Ground-state conditions on ⟨XX + YY⟩ for the spin-1/2 XY model in a field on a six-coordinated hexagonal net, J = (1, 1), h = 2.5

Spins 1/2 with Pauli matrices X, Y, Z sit on an infinite six-coordinated hexagonal net. Its 3D cell has six sites (A1 to A6), and A2(0,−1,0) is A2 shifted by (0,−1,0) cells. Each cell's 18 bonds form two symmetry classes:
class 1, J₁ = 1: A1–A2(0,−1,0), A1–A5, A2–A3, A3–A4, A4–A6(0,1,−1), A5–A6 (making chains)
class 2, J₂ = 1: A1–A2, A1–A2(1,−1,0), A1–A5(1,0,0), A1–A5(−1,−1,0), A2–A3(0,−1,0), A2–A3(1,1,0), A3–A4(1,0,0), A3–A4(−1,−1,0), A4–A6(0,0,−1), A4–A6(−1,1,−1), A5–A6(0,−1,0), A5–A6(1,1,0) (making separate nets)
H = Σ J (XᵢXⱼ + YᵢYⱼ) − h Σ Zᵢ counts each bond once, with h = 2.5. Bound t₁, the mean of ⟨XX + YY⟩ over the class-1 bonds, from both sides, for every periodic state that has the least energy per site, e.

Bounds and ranges are rounded outwards (lower ends down, upper ends up), and a tiny safety margin can shift even round values. Widths and percentages come from the printed numbers.

Let t₁, t₂ be the means of ⟨XX + YY⟩ over each class and m that of ⟨Z⟩ over the sites. Then e = t₁ + 2t₂ − 2.5 m. Averaged over spin rotations about z, a bond has ⟨XX⟩ = ⟨YY⟩ = t/2. A ground state is stationary, ⟨[H, O]⟩ = 0 for any local O. It is also stable, ⟨P†[H, P]⟩ ≥ 0, as no local operator P can lower its energy (Bratteli–Kishimoto–Robinson). Both conditions are linear in the state, so they survive averaging over symmetries.

Call A1 site 0 and its neighbours A5, A2(0,−1,0), A2, A5(1,0,0), A2(1,−1,0), A5(−1,−1,0) sites 1 to 6. Then
  [H, X₀]/2i = −2.5 Y₀ − Z₀Y₁ − Z₀Y₂ − Z₀Y₃ − Z₀Y₄ − Z₀Y₅ − Z₀Y₆
  [H, Y₀]/2i = 2.5 X₀ + Z₀X₁ + Z₀X₂ + Z₀X₃ + Z₀X₄ + Z₀X₅ + Z₀X₆
For P = aX₀ + ibY₀, stability reads a²(2.5 m − t₁ − 2t₂) + 2ab(−2.5) + b²(2.5 m − t₁ − 2t₂) ≥ 0 for all real a and b. In particular a = ±b gives 5m − 2t₁ − 4t₂ − 5 ≥ 0 and 5m − 2t₁ − 4t₂ + 5 ≥ 0.

Any state bounds e from above. These repeat a unit along the given cell vectors, perhaps with commuting or disjoint gates on top, so that interval arithmetic can evaluate them on the infinite lattice.
optimized unit | repeated by | e ≤
six unentangled spins | (1,0,0) (0,1,0) (0,0,1) | −3.5208
six spins with 18 commuting gates exp(−iθSᶻSᶻ), one a bond, in local axes | (1,0,0) (0,1,0) (0,0,1) | −3.6200
one 16-site and one 8-site cluster | (2,0,0) (1,2,0) (0,0,1) | −3.5702
one 16-site and one 8-site cluster joined by six 4-site gates | (2,0,0) (1,2,0) (0,0,1) | −3.5969

The matrix ⟨P†Q⟩ over any list of operators is positive semidefinite in every state. A ground state averaged over symmetries keeps its energy, so entries can be equated under translations and 12 point operations, and many vanish or coincide by spin symmetries and time reversal. Optimizing over the remaining entries, or moments, is a semidefinite program, whose dual certificate is verified in interval arithmetic. The list is centred on A1, with 1 included, and reach is the sum of an operator's sites' distances from the centre, in bonds. This positivity uses X, Y, Z to reach 2 (99); H's own bond strings to reach 3 (72); other Pauli strings on bonds to reach 1 (42). Stability uses X, Y, Z to reach 1 (21); bond strings to reach 1 (54). The equations come from those short products O of two listed operators whose commutator needs no new moment. Each row minimizes and maximizes t₁, and also e where no trial energy is assumed.
row | constraints | moments | equations | t₁ | width, of the possible 4 | e | seconds for t₁
1 | positivity, and e at most the unentangled state's | 1008 | 0 | −1.221 to −0.537 | 17% | ≥ −3.8050 | 2
2 | positivity, and e at most the best trial state's | 1008 | 0 | −1.179 to −0.644 | 13% | ≥ −3.8050 | 2
3 | positivity and stationarity, with no trial state | 1008 | 7 | −1.415 to 1.415 | 71% | −3.8050 to 3.8050 | 1
4 | row 3, and stability for P on one site | 1008 | 7 | −1.376 to 0.466 | 46% | −3.8050 to −2.4999 | 2
5 | row 3, and stability for sums of one-site operators | 1008 | 7 | −1.283 to 0.382 | 42% | −3.8050 to −2.4999 | 2
6 | row 5, with bond strings in those sums | 1326 | 28 | −1.239 to 0.313 | 39% | −3.8050 to −2.4999 | 4
7 | row 6 without stationarity | 1326 | 0 | −1.241 to 0.320 | 39% | −3.8050 to −2.4999 | 4
8 | row 6, and e at most the best trial state's | 1326 | 28 | −1.167 to −0.647 | 13% | ≥ −3.8050 | 4
9 | row 8 with longer lists | 2318 | 42 | −1.116 to −0.693 | 11% | ≥ −3.7424 | 21

Row 9 takes X, Y, Z to reach 3 (309) for positivity. The trial energy alone (row 2) leaves a window of 0.535, stability and stationarity alone (row 6) leave 1.552, and together (row 8) they leave 0.52. With no wavefunction at all, the conditions prove e ≤ −2.4999, which is weaker than even the unentangled state.

The rows' certificates aren't printed. Row 9 gives the best lower bound on e, and a trial state the best upper one. So −3.7424 ≤ e ≤ −3.6200, which is 0.0992 to 0.2216 below the unentangled state's −3.5208.
The result is −1.116 ≤ t₁ ≤ −0.693, from row 9. The unentangled state has −0.826, and the best trial state has −0.887. Row 8 also bounds other symmetry-averaged means:
mean | proved range
t₂ | −1.086 to −0.701
m | 0.223 to 0.592
XX on A1–A1(1,0,0) (2 steps apart) | 0.251 to 0.600
XX on A1–A1(0,1,0) (2 steps apart) | 0.255 to 0.571
XX on A1–A2(1,0,0) (3 steps apart) | −0.659 to −0.155
XX on A1–A5(−1,0,0) (3 steps apart) | −0.640 to −0.168

At other fields, row 6 needs no trial state to give:
h | t₁ | e | width of e's range, relative to its lower end
1 | −1.412 to 0.736 | −3.4240 to −1.0001 | 71%
1.5 | −1.383 to 0.609 | −3.5125 to −1.4999 | 57%
2 | −1.323 to 0.461 | −3.6398 to −1.9999 | 45%
3 | −1.139 to 0.173 | −4.0062 to −2.9999 | 25%
3.5 | −1.029 to 0.020 | −4.2417 to −3.4999 | 17%
4.5 | −0.778 to 0.001 | −4.8273 to −4.4999 | 6.8%